Weighted clusters for a compass–Heisenberg-type model on a six-coordinated trigonal net, K = (1, 1), J = 0.5

Spins 1/2 with Pauli matrices σ = (X, Y, Z) sit on an infinite six-coordinated trigonal net. Its 3D cell has three sites (A1 to A3), and A2(−1,−1,0) is A2 shifted by (−1,−1,0) cells. Each cell's nine bonds form two symmetry classes:
class 1, K₁ = 1: x-bonds A1–A2, A1–A2(−1,−1,0), A1–A3(−1,0,0), A1–A3(0,0,−1), A2–A3, A2–A3(0,1,−1) (making a connected net)
class 2, K₂ = 1: y-bonds A1–A1(1,0,0), A2–A2(0,1,0), A3–A3(0,0,1) (making chains)
H = Σ K σᵞᵢσᵞⱼ + J Σ σᵢ·σⱼ counts each bond once, with J = 0.5. Here γ is the bond's own axis. Bound the ground-state energy per site, e.

Bounds are rounded outwards (lower ones down, upper ones up). Unless stated otherwise, gaps and percentages come from the printed numbers.

Let k₁, k₂ be the means of ⟨σᵞσᵞ⟩ over each class and c₁, c₂ those of ⟨σ·σ⟩ over each class. Then e = 2k₁ + k₂ + c₁ + 0.5 c₂. One bond is diagonal in Bell states, with levels −2.5, −0.5, 1.5, 1.5. Term by term, e ≥ −3 × 2.5 = −7.5000.

Any state bounds e from above. These repeat a unit along the given cell vectors, perhaps with commuting or disjoint gates on top, so that interval arithmetic can evaluate them on the infinite lattice.
optimized unit | repeated by | e ≤
six unentangled spins | (1,1,0) (1,0,−1) (0,1,−1) | −3.5 + 10⁻⁶
six spins with 18 commuting gates exp(−iθSᶻSᶻ), one a bond, in local axes | (1,1,0) (1,0,−1) (0,1,−1) | −3.7363
one 12-site cluster | (1,1,−2) (1,0,1) (0,1,1) | −3.6309
one 12-site cluster joined by three 4-site gates | (1,1,−2) (1,0,1) (0,1,1) | −3.7038

For Anderson's cluster bound, spread one cell's total couplings, 6 for k₁, 3 for k₂, 3 for c₁ and 1.5 for c₂, over the matching terms in a cluster, to make an operator W. Averaged over its symmetry copies, ⟨W⟩ = 3e in the ground state, so e ≥ λ/3 for its lowest eigenvalue λ. The weights can be tuned, and other terms added with weights that cancel over equivalent places, since neither changes that average. These are six of 44 clusters tried with tuned weights, each the best trade-off of bound and simplicity in its size range, except II, picked as a weaker contrast:
I, A1 with four of its six neighbours: A1, A3(−1,0,0), A2(−1,−1,0), A2, A1(−1,0,0)
II, a square with two of its 14 neighbours: A1, A2, A2(0,−1,0), A1(1,0,0), A3, A3(0,0,−1)
III, A1 with its six neighbours: A1, A1(1,0,0), A1(−1,0,0), A2, A3(−1,0,0), A3(0,0,−1), A2(−1,−1,0)
IV, A1 with its six neighbours and two further sites: A1, A3(−1,0,0), A2(−1,−1,0), A2, A3(0,0,−1), A1(1,0,0), A3, A2(0,−1,0), A1(−1,0,0)
V, A1 with its six neighbours and four further sites: A1, A1(1,0,0), A1(−1,0,0), A2, A3(−1,0,0), A3(0,0,−1), A2(−1,−1,0), A3, A2(−1,0,0), A2(0,−1,0), A3(−1,0,−1)
VI, A1 with its six neighbours and six further sites: A1, A1(1,0,0), A1(−1,0,0), A1(2,0,0), A1(−2,0,0), A2, A3(−1,0,0), A3(0,0,−1), A2(−1,−1,0), A3, A2(−1,0,0), A2(0,−1,0), A3(−1,0,−1)

The table has certified lower bounds on e, with the number of free weights in brackets. The gap is from a row's best bound to the best trial state's energy, relative to that energy's magnitude, 3.7363.
cluster | sites | bonds by class | equal weights | tuned weights | added pair terms | added four-site terms | gap | seconds
I | 5 | 3+1 | −4.3291 | −4.3291 (4) | −4.2326 (14) | −4.2326 (20) | 13% | 0.2
II | 6 | 6+3 | −4.3483 | none free | none free | none free | 16% | 0.2
III | 7 | 4+2 | −3.9860 | none free | −3.9443 (3) | none free | 5.6% | 0.4
IV | 9 | 8+4 | −4.0359 | −3.8951 (10) | −3.8169 (38) | not run | 2.2% | 3
V | 11 | 12+6 | −4.0555 | −3.8718 (6) | −3.8009 (21) | not run | 1.7% | 4
VI | 13 | 12+8 | −4.0256 | −3.8528 (8) | −3.7843 (34) | not run | 1.3% | 36
On VI, tuned weights close 60% of the gap from −4.0256 and added pair terms 24%. The 5 sites of I beat the 6 of II by 0.1157.

Number the sites of V from 1 to 11. Each row's terms share its weight evenly.
for | terms | equal weight | mean in a ground state of that W | tuned weight
k₁ | 1–4, 1–5, 1–6, 1–7 | 2 | −0.774 | 6.3
k₁ | 2–8, 2–10, 3–9, 3–11 | 2 | −0.820 | 1.1
k₁ | 4–8, 5–9, 6–10, 7–11 | 2 | −0.813 | −1.4
k₂ | 1–2, 1–3 | 1 | −0.279 | 1.7
k₂ | 4–10, 5–11, 6–8, 7–9 | 2 | −0.395 | 1.3
c₁ | 1–4, 1–5, 1–6, 1–7 | 1 | −1.155 | 2.3
c₁ | 2–8, 2–10, 3–9, 3–11 | 1 | −1.451 | 0.1
c₁ | 4–8, 5–9, 6–10, 7–11 | 1 | −1.432 | 0.6
c₂ | 1–2, 1–3 | 0.5 | −1.297 | 1.4
c₂ | 4–10, 5–11, 6–8, 7–9 | 1 | −1.595 | 0.1
Equal weights let c₁ be −1.451 on 2–8 but −1.155 on the equivalent 1–4. Tuning gives these two terms the weights 0.025 and 0.58, and both means become −1.201 in a mixture of the tuned W's lowest states. With these rounded weights, interval Cholesky factorization proves W ≥ −11.6159, so e ≥ −3.8720. The table's −3.8718 comes from a separate certificate, with the weights tuned to seven decimals.

That optimum still tells apart operators that the lattice makes equivalent. Added terms equalize the sets (a), (b) and (c) in turn, each the best of up to four tried, using nine of the 15 further free weights.
set | added terms | mean just before its turn | weight
(a) | X₁X₈, X₁X₉, X₁X₁₀, X₁X₁₁ | 0.804 | −5.2
(a) | X₂X₄, X₂X₆, X₃X₅, X₃X₇ | 0.879 | 2.4
(a) | X₄X₆, X₅X₇ | 0.888 | 1.9
(a) | X₉X₁₁, X₈X₁₀ | 0.853 | 0.9
(b) | Y₁Y₈, Y₁Y₉, Y₁Y₁₀, Y₁Y₁₁ | 0.116 | −1.9
(b) | Y₂Y₄, Y₂Y₆, Y₃Y₅, Y₃Y₇ | 0.178 | 1.1
(b) | Y₄Y₆, Y₅Y₇ | 0.161 | 0.3
(b) | Y₉Y₁₁, Y₈Y₁₀ | 0.152 | 0.5
(c) | Z₁Z₈, Z₁Z₉, Z₁Z₁₀, Z₁Z₁₁ | 0.020 | −1.4
(c) | Z₂Z₄, Z₂Z₆, Z₃Z₅, Z₃Z₇ | 0.032 | 0.8
(c) | Z₄Z₆, Z₅Z₇ | 0.034 | 0.2
(c) | Z₉Z₁₁, Z₈Z₁₀ | 0.034 | 0.4
The ten earlier weights are now 6.9, 0.5, −1.4, 1, 2, 2.7, 0, 0.3, 2.1, −0.6. With this rounding, W ≥ −11.4226, so e ≥ −3.8076, a gain of 0.0644. With unrounded weights, the three steps bring 84%, 10% and 6% of the gain. The table's −3.8009 comes from a separate certificate, with all 21 free weights tuned to seven decimals.

The best lower bound is the table's entry for VI with added pair terms, whose certificate isn't printed. So −3.7843 ≤ e ≤ −3.7363, which is 0.2363 to 0.2843 below the unentangled state's −3.5. Diagonalizing 12 sites with periods (1,1,−2) (1,0,1) (0,1,1) gives an uncertified −3.7843.
uncertified mean | optimum of cluster VI | best trial state | difference × coefficient in e
k₁ | −0.8854 | −0.9350 | −0.0992
k₂ | −0.2114 | −0.1451 | 0.0663
c₁ | −1.1669 | −1.1016 | 0.0653
c₂ | −1.2701 | −1.2393 | 0.0154
The last column adds up to 0.0478, which differs from cluster VI's gap of 0.0480 owing to rounding.

Retuning cluster V, without added terms, at other values of J gives these bounds, beside its uncertified means:
J | e ≥ | k₁ | k₂ | c₁ | c₂
−0.1 | −1.7791 | −0.95 | −0.17 | −0.79 | −1.28
0.1 | −2.4208 | −0.94 | −0.19 | −1.05 | −1.34
0.3 | −3.1320 | −0.91 | −0.23 | −1.15 | −1.35
0.7 | −4.6280 | −0.83 | −0.29 | −1.23 | −1.34
0.9 | −5.3947 | −0.81 | −0.32 | −1.26 | −1.34
1.3 | −6.9469 | −0.76 | −0.36 | −1.28 | −1.34
Used as a trial state at another J, the original ground state has energy e + (2c₁ + c₂)(J − 0.5), which can't be below that row's bound. Since e ≤ −3.7363, J = 1.3 gives 2c₁ + c₂ ≥ (−6.9469 + 3.7363)/0.8 ≥ −4.014 and J = 0.1 gives 2c₁ + c₂ ≤ (−2.4208 + 3.7363)/(−0.4) ≤ −3.288.